A trapped particle with a non-parabolic dispersion

(a) A particle on the line has the energy K + x², with ħ = 1 and K = 9p⁴ + p²/2 + p/4, where p is its momentum. Enclose its lowest level, written E₀.
(b) As in (a), with K = 9p⁴ + 4p² + p/4.
(c) As in (a), with K = 9p⁴ + 9p² + p/4.

Bounds are rounded outwards (lower ones down, upper ones up). Gaps and percentages come from the rounded numbers as printed.

(a) In momentum space the trap acts as the kinetic energy and K as the potential. Renaming p as x gives H = −d²/dx² + V. Here V = 9x⁴ + x²/2 + x/4.

For real W(x), integrating ‖ψ′ + Wψ‖² by parts gives H = A†A + U, with A = d/dx + W and U = V + W′ − W². As A†A ≥ 0, E₀ ≥ inf U, and a number lies under U if the difference can be written with no negative term.

With W = ax, U = 9x⁴ + (1/2 − a²)x² + x/4 + a, and inf U is largest near a = 2.12. For W = 2x,
  W′ = 2 and W² = 4x²
  U = 9x⁴ − 7x²/2 + x/4 + 2
  U − 47/32 = 9x⁴ − 7x²/2 + x/4 + 17/32 = 9(x² − 1/5)² + (1/10)(x + 5/4)² + 3/200 ≥ 0
so E₀ ≥ 47/32 > 1.468.

Upper bound. The mean energy of any trial state is at least E₀. Take ψ = φ = e^(−3x²/2), so that ψ′/φ = −3x. Averaging over the normalized φ², x is Gaussian with mean 0 and variance 1/6, so ⟨x⟩ = 0, ⟨x²⟩ = 1/6 and ⟨x⁴⟩ = 1/12. Then
  kinetic = ⟨9x²⟩ = 3/2
  potential = ⟨9x⁴ + x²/2 + x/4⟩ = 3/4 + 1/12 = 5/6
and E₀ ≤ 3/2 + 5/6 = 7/3 < 2.334.

So 1.468 ≤ E₀ ≤ 2.334, a gap of 37% of the zero-point energy (2.31). Numerically (uncertified) E₀ ≈ 2.2899. On the same scale the lower bound misses it by 36%, and the upper by 1.9%.

(b) Here V = 9x⁴ + 4x² + x/4.

With W = ax, U = 9x⁴ + (4 − a²)x² + x/4 + a, and inf U is largest near a = 2.66. For W = 5x/2,
  W′ = 5/2 and W² = 25x²/4
  U = 9x⁴ − 9x²/4 + x/4 + 5/2
  U − 9/4 = 9x⁴ − 9x²/4 + x/4 + 1/4 = 9(x² − 3/20)² + (9/20)(x + 5/18)² + 23/1800 ≥ 0
so E₀ ≥ 9/4 = 2.25.

Upper bound. Take ψ = φ = e^(−7x²/4), so that ψ′/φ = −7x/2. Averaging over the normalized φ², x is Gaussian with mean 0 and variance 1/7, so ⟨x⟩ = 0, ⟨x²⟩ = 1/7 and ⟨x⁴⟩ = 3/49. Then
  kinetic = ⟨49x²/4⟩ = 7/4
  potential = ⟨9x⁴ + 4x² + x/4⟩ = 27/49 + 4/7 = 55/49
and E₀ ≤ 7/4 + 55/49 = 563/196 < 2.873.

So 2.250 ≤ E₀ ≤ 2.873, a gap of 22% of the zero-point energy (2.85). Numerically (uncertified) E₀ ≈ 2.8465. On the same scale the lower bound misses it by 21%, and the upper by 0.93%.

(c) Here V = 9x⁴ + 9x² + x/4.

With W = ax, U = 9x⁴ + (9 − a²)x² + x/4 + a, and inf U is largest near a = 3.37. For W = 7x/2,
  W′ = 7/2 and W² = 49x²/4
  U = 9x⁴ − 13x²/4 + x/4 + 7/2
  U − 37/12 = 9x⁴ − 13x²/4 + x/4 + 5/12 = 9(x² − 1/5)² + (7/20)(x + 5/14)² + 101/8400 ≥ 0
so E₀ ≥ 37/12 > 3.083.

Upper bound. Take ψ = φ = e^(−2x²), so that ψ′/φ = −4x. Averaging over the normalized φ², x is Gaussian with mean 0 and variance 1/8, so ⟨x⟩ = 0, ⟨x²⟩ = 1/8 and ⟨x⁴⟩ = 3/64. Then
  kinetic = ⟨16x²⟩ = 2
  potential = ⟨9x⁴ + 9x² + x/4⟩ = 27/64 + 9/8 = 99/64
and E₀ ≤ 2 + 99/64 = 227/64 < 3.547.

So 3.083 ≤ E₀ ≤ 3.547, a gap of 13% of the zero-point energy (3.54). Numerically (uncertified) E₀ ≈ 3.5333. On the same scale the lower bound misses it by 13%, and the upper by 0.39%.